Choosing moments to bound the energy of benzimidazole in the Hubbard model

The molecule is C₇H₆N₂, with the SMILES c1ccc2[nH]cnc2c1. Its nine heavy atoms, numbered in that order, have one π orbital each, and the 10 bonds are 1–2–…–9, 1–9 and 4–8. The Hamiltonian is H = −t Σ hᵢⱼ + Σ εᵢnᵢ + U Σ nᵢ↑nᵢ↓, where hᵢⱼ = Σσ (c†ᵢσ cⱼσ + h.c.) hops along a bond. Here t = 1 and U = 2, so energies are in units of t. The site energy εᵢ is −2.5 on nitrogen 5, −0.5 on nitrogen 7, and 0 elsewhere.

E₀ is the lowest energy of this finite lattice model with 10 π electrons. Which of nine families of constraints raise a lower bound on it most cheaply?

Bounds are rounded outwards (lower ones down, upper ones up). Unless stated otherwise, gaps and percentages come from the printed numbers.

The Hückel levels are −3.282, −1.981, −1.514, −0.890, −0.717, 0.796, 1.122, 1.342 and 2.124, so 10 free electrons close a shell below a gap of 1.513, at a total of −16.77. With the interaction, the best determinant found gives E₀ ≤ −10.9402, and a Lanczos vector of spin 0 over 15,876 determinants gives E₀ ≤ −11.4615. Their difference, 0.5213, serves as the correlation energy.

A ground state makes the matrix ⟨A†B⟩ positive semidefinite for A, B in any list of operators, and has ⟨A†(Σnᵢ − 10)⟩ = 0, so the least ⟨H⟩ under these conditions is a lower bound. The first list has 1, cᵢσ, nᵢ, nᵢ↑nᵢ↓, cᵢ↑cᵢ↓, the spins Sᵢ and their adjoints. Averaging over spin rotations leaves 270 unknown moments, and the bound is −14.7224. No state has the optimal moments found. They make atom 4 empty, single and double with probabilities p₀ = 0.000, p₁ = 1.000 and p₂ = 0.000, for which Cauchy–Schwarz limits √(⟨h₃₄⟩² + ⟨h₄₅⟩² + ⟨h₄₈⟩²) to √(8p₁)(√p₀ + √p₂) = 0.00, yet they have √(1.226² + 0.705² + 1.150²) = 1.82.

At atom 4 the equations of motion are
  [c₄↑, H] = −c₃↑ − c₅↑ − c₈↑ + 2n₄↓c₄↑,
  [n₄↓c₄↑, H] = 2n₄↓c₄↑ − (n₄↓c₃↑ − S⁻₄c₃↓ + c†₃↓c₄↑c₄↓) − (n₄↓c₅↑ − S⁻₄c₅↓ + c†₅↓c₄↑c₄↓) − (n₄↓c₈↑ − S⁻₄c₈↓ + c†₈↓c₄↑c₄↓).
They suggest some of these nine candidates, each taken together with adjoints, spin-rotated images and i ↔ j:
- Hubbard operators: nᵢ↓cᵢ↑ on the 9 atoms
- bond hops: c†ᵢσ cⱼσ′ on the 10 bonds
- bond pairs: cᵢσ cⱼσ′ on the 10 bonds
- spin-dressed electrons: Sᶻᵢcⱼ↑ + S⁻ᵢcⱼ↓ on the 10 bonds
- pair-dressed holes: c†ⱼ↓cᵢ↑cᵢ↓ on the 10 bonds
- spin-3/2 operators: S⁺ᵢcⱼ↓ on the 10 bonds
- spin-dressed Hubbard operators: Sᶻᵢ(nⱼ↓ − ½)cⱼ↑ + S⁻ᵢ(nⱼ↑ − ½)cⱼ↓ on the 10 bonds
- distant spin dressings: Sᶻᵢcₖ↑ + S⁻ᵢcₖ↓ on the 13 pairs i, k two bonds apart
- two-site density matrices: ρ ⪰ 0 on the 10 bonds

Each round tries every candidate left. The table gives the share of the remaining gap that it closes, and in brackets the moments that it adds. Of those that close at least 2% and a third of the round's largest share, the best per added moment is kept. A row ends when its family is kept, and too large means over 3500 moments. We stop after six rounds. Figures for sets whose bounds aren't printed use unrounded values.

candidate | round 1 | round 2 | round 3 | round 4 | round 5 | round 6
Hubbard operators | 92% (108) | 88% (78)
bond hops | 81% (397) | 72% (377) | 1% (377) | 4% (338) | 5% (338) | 4% (278)
bond pairs | 40% (180) | 24% (160) | 0.3% (160) | 0.1% (147) | 0% (147) | 0% (147)
spin-dressed electrons | 0% (337) | 45% (307) | 57% (447)
pair-dressed holes | 47% (314) | 26% (294) | 11% (434) | 11% (703) | 11% (985) | too large
spin-3/2 operators | 0% (239) | 8% (219) | 0% (219) | 7% (128) | 8% (128) | 0.4% (78)
spin-dressed Hubbard operators | 0% (389) | 17% (359) | 27% (447) | 30% (651)
distant spin dressings | 0% (506) | 15% (506) | 22% (625) | 38% (977) | 54% (1348)
two-site density matrices | 33% (30)

round | added | moments | largest block | seconds for the kept set | E₀ ≥ | gap/correlation energy
1 | two-site density matrices | 300 | 18 | 0.3 | −13.6601 | 422%
2 | Hubbard operators | 378 | 18 | 0.3 | −11.7255 | 51%
3 | spin-dressed electrons | 825 | 38 | 1.0 | −11.5760 | 22%
4 | spin-dressed Hubbard operators | 1476 | 58 | 3.2 | −11.5416 | 15%
5 | distant spin dressings | 2824 | 84 | 14 | −11.4982 | 7.0%
6 | bond hops | 3102 | 84 | 19 | −11.4966 | 6.7%

The spin-dressed electrons work together with the two-site density matrices: they raise the bound by under 0.001 in round 1, but by 0.979 in round 2. Once the Hubbard operators are in, the gain from bond hops falls from 1.573 to 0.004. Leaving one family out of the final set multiplies its gap by 1.01 (two-site density matrices), 9.1 (Hubbard operators), 2.3 (spin-dressed electrons), 1.95 (spin-dressed Hubbard operators), 2.2 (distant spin dressings) and 1.05 (bond hops).

Here are some uncertified moments of the optima found, beside the trial state's. Some spin correlations are left out.

moment | round 1 | round 2 | round 6 | trial state
⟨n₁⟩ | 0.999 | 1.022 | 1.024 | 1.024
⟨n₂⟩ | 1.008 | 1.018 | 1.020 | 1.019
⟨n₃⟩ | 1.001 | 1.028 | 1.029 | 1.028
⟨n₄⟩ | 1.038 | 1.008 | 1.002 | 1.002
⟨n₅⟩ | 1.735 | 1.720 | 1.719 | 1.721
⟨n₆⟩ | 0.988 | 0.964 | 0.953 | 0.951
⟨n₇⟩ | 1.164 | 1.188 | 1.201 | 1.203
⟨n₁↑n₁↓⟩ | 0.067 | 0.168 | 0.190 | 0.194
⟨n₂↑n₂↓⟩ | 0.070 | 0.163 | 0.187 | 0.192
⟨n₃↑n₃↓⟩ | 0.066 | 0.165 | 0.191 | 0.195
⟨n₄↑n₄↓⟩ | 0.078 | 0.168 | 0.194 | 0.197
⟨n₅↑n₅↓⟩ | 0.736 | 0.728 | 0.730 | 0.733
⟨n₆↑n₆↓⟩ | 0.104 | 0.132 | 0.152 | 0.155
⟨n₇↑n₇↓⟩ | 0.221 | 0.271 | 0.296 | 0.300
⟨h₁₂⟩ | 1.343 | 1.193 | 1.187 | 1.187
⟨h₁₉⟩ | 1.335 | 1.300 | 1.333 | 1.342
⟨h₂₃⟩ | 1.333 | 1.279 | 1.319 | 1.329
⟨h₃₄⟩ | 1.230 | 1.139 | 1.143 | 1.140
⟨h₄₅⟩ | 0.743 | 0.773 | 0.780 | 0.775
⟨h₄₈⟩ | 1.067 | 1.058 | 1.099 | 1.113
⟨h₅₆⟩ | 0.923 | 0.882 | 0.882 | 0.881
⟨S₁·S₂⟩ | – | – | −0.220 | −0.209
⟨S₁·S₉⟩ | – | – | −0.279 | −0.271
⟨S₂·S₃⟩ | – | – | −0.274 | −0.265
⟨S₃·S₄⟩ | – | – | −0.198 | −0.187
⟨S₄·S₅⟩ | – | – | −0.066 | −0.065
⟨S₄·S₈⟩ | – | – | −0.170 | −0.171

With the multipliers checked in interval arithmetic, the families kept give −11.4966 ≤ E₀ ≤ −11.4615.